Boundary terms in a cluster bound for the spinless model with two repulsions on the square-octagon lattice at n = 1/4

Spinless fermions move on an infinite two-dimensional lattice with sites A, B, C and D in each cell. Each cell's bonds, with the far end's cell offset in brackets, are of three types:
  α (in squares): A–B, A–D, B–C, C–D, with t = 1, V = 4
  β (between squares): A–C(1,0), B–D(0,1), with t = 1, V = 4
  γ (farther pairs): A–C, B–D, with t = 0, V = 2
Each site has four bonds.

  H = Σ_bonds [−t T_ij + V n_i n_j],

with T_ij = c†_i c_j + h.c. and n_i = c†_i c_i. There are n = 1/4 fermions per site, or 1 per cell, and e is the ground-state energy per site.

Take the cluster A00 B00 C00 D00 D01 C10, with sites numbered 1 to 6 in that order. Sites are named by position, so B10 is site B of cell (1,0). Which equalities between the means of equivalent operators raise its lower bound on e most, once the weights of H's own terms are optimized?

Bounds are rounded outwards (lower ones down, upper ones up). Gaps and percentages come from the printed numbers.

Averaging a ground state over the lattice's symmetries keeps its energy and gives equivalent terms equal means. All sites are equivalent. So if a cluster operator h has the same total coefficient, for each type of term, as one cell of H − μ Σ n_i, then 4e − μ = ⟨h⟩, which is at least the lowest level λ of h over all sectors of particle number. Each bound has its own best μ, and a cluster's means refer to a mixture of the lowest states of h with the right density. The cluster has the bonds α 12 14 23 34, β 16 25, γ 13 24. Equal weights give
  h = −(T_12 + T_14 + T_16 + T_23 + T_25 + T_34) + 4(n_1 n_2 + n_1 n_4 + n_1 n_6 + n_2 n_3 + n_2 n_5 + n_3 n_4) + 2(n_1 n_3 + n_2 n_4) − μ[(2/3)(n_1 + n_2 + n_3 + n_4 + n_5 + n_6)],
and e ≥ −0.56734 at μ ≈ −0.07. The largest sector has 20 states. Some of the means that should agree are (uncertified)
  T_12 0.358, T_14 0.430, T_34 0.333;
  n_1 n_2 0.017, n_1 n_4 0.001, n_3 n_4 0.001;
  n_1 0.271, n_3 0.182, n_5 0.297.
The optimized weights, at μ = 0.86, round to
  h = −1.82 T_12 − 1.83(T_14 + T_23)/2 − 0.35 T_34 − 2(T_16 + T_25)/2 + 5.63 n_1 n_2 + 7.06(n_1 n_4 + n_2 n_3)/2 + 3.31 n_3 n_4 + 8(n_1 n_6 + n_2 n_5)/2 + 4(n_1 n_3 + n_2 n_4)/2 − 0.2(n_1 + n_2)/2 − 3(n_3 + n_4)/2 − 0.24(n_5 + n_6)/2.
With 0, 1, 2, … fermions the lowest levels are about 0.00, −2.997, −2.998, −2.999, −0.67, 7.51, 24.56. The proved minimum gives e ≥ [−2.99871 + 0.86]/4 ≥ −0.53468. A separate certificate, not shown, has less rounded coefficients, and its own minimum over all particle numbers gives −0.53444.

Upper bounds come from trial states. Uncorrelated sites, filled at random, have energy 0.4375. A Hartree–Fock state (densities that differ by up to 0.18 on equivalent sites) gives e ≤ −0.42097. Separate strips holding 15/16 of the bonds, in matrix-product states of bond dimension 120, give e ≤ −0.44537. A gap is the distance from a lower bound to −0.44537, relative to the energy 0.4375 + 0.44537 = 0.88287 gained over the uncorrelated sites.

If operators F and G are equivalent in the lattice, a multiple of F − G may be added to h, and the best one forces ⟨F⟩ = ⟨G⟩. Below, operators are averaged over the permutations generated by (1 2)(3 4)(5 6). For the five types of operator whose means disagree most, among simple ones on up to three orbitals, imposing just the most violated relation gives
  T_35 − T_15, with mean 0.087: e ≥ −0.52862;
  n_5 T_34 − n_5 T_14, with mean 0.051: e ≥ −0.53145;
  n_1 T_35 − n_3 T_15, with mean 0.047: e ≥ −0.53027;
  n_3 n_5 − n_1 n_5, with mean 0.022: e ≥ −0.53220;
  n_3 T_46 − n_3 T_26, with mean 0.022: e ≥ −0.53133.
Each step below makes such trials and keeps the best, reoptimizing all coefficients. An arrow is a translation, and ~ another symmetry.
step | F | G | their sites | ⟨F⟩, ⟨G⟩ before | both after | lower bound | its rise as a share of the starting gap
1 | T_35 | T_15 | C00 D01 ~ A00 D01 | 0.224, 0.137 | 0.177 | −0.52862 | 6.5%
2 | n_3 T_15 | n_1 T_35 | C00 A00 D01 ~ A00 C00 D01 | 0.015, 0.009 | 0.011 | −0.52839 | 0.3%
3 | n_5 T_34 | n_5 T_14 | D01 C00 D00 ~ D01 A00 D00 | 0.141, 0.123 | 0.134 | −0.52807 | 0.4%
4 | n_5 T_12 | n_5 T_23 | D01 A00 B00 ~ D01 B00 C00 | 0.037, 0.034 | 0.036 | −0.52790 | 0.2%

Optimizing the weights of H's terms imposes 6 relations and gives −0.53444. Whole families add to that:
family | more relations | lower bound | share of that gap closed
+ n_k T_ij | 11 | −0.52835 | 6.8%
+ T_ij | 1 | −0.52862 | 6.5%
+ n_k n_i n_j | 3 | −0.53198 | 2.8%
+ n_i n_j | 1 | −0.53220 | 2.5%
+ the families on up to two orbitals together | 2 | −0.52858 | 6.6%
+ the families on up to three orbitals together | 16 | −0.52766 | 7.6%
The single families' largest mismatches at the optimized weights are n_5 T_34 0.153 against n_5 T_14 0.102; T_35 0.224 against T_15 0.137; n_1 n_4 n_5 0.004 against n_3 n_4 n_5 0.001; n_3 n_5 0.071 against n_1 n_5 0.049.
The last row took <0.1 s from a warm start, and the four chosen relations reach 96% of its gain over their starting point.

The gap 0.08229 of the best bound splits among the terms of H by the difference of their uncertified means:
term | coefficient per site | mean in the bound | in the best trial state | part of the gap
T_ij on α bonds | −1 | 0.4255 | 0.4419 | −0.016
n_i n_j on α bonds | 4 | 0.0050 | 0.0036 | −0.006
T_ij on β bonds | −0.5 | 0.3190 | 0.1550 | 0.082
n_i n_j on β bonds | 2 | 0.0076 | 0.0249 | 0.035
n_i n_j on γ bonds | 1 | 0.0223 | 0.0098 | −0.013

Result: −0.52766 ≤ e ≤ −0.44537, a gap of 9.3%. The lower bound comes from adding the families on up to three orbitals together, by a separate certificate that is not shown. The best mean-field energy found, −0.42097, is too high by 0.02440 to 0.10669.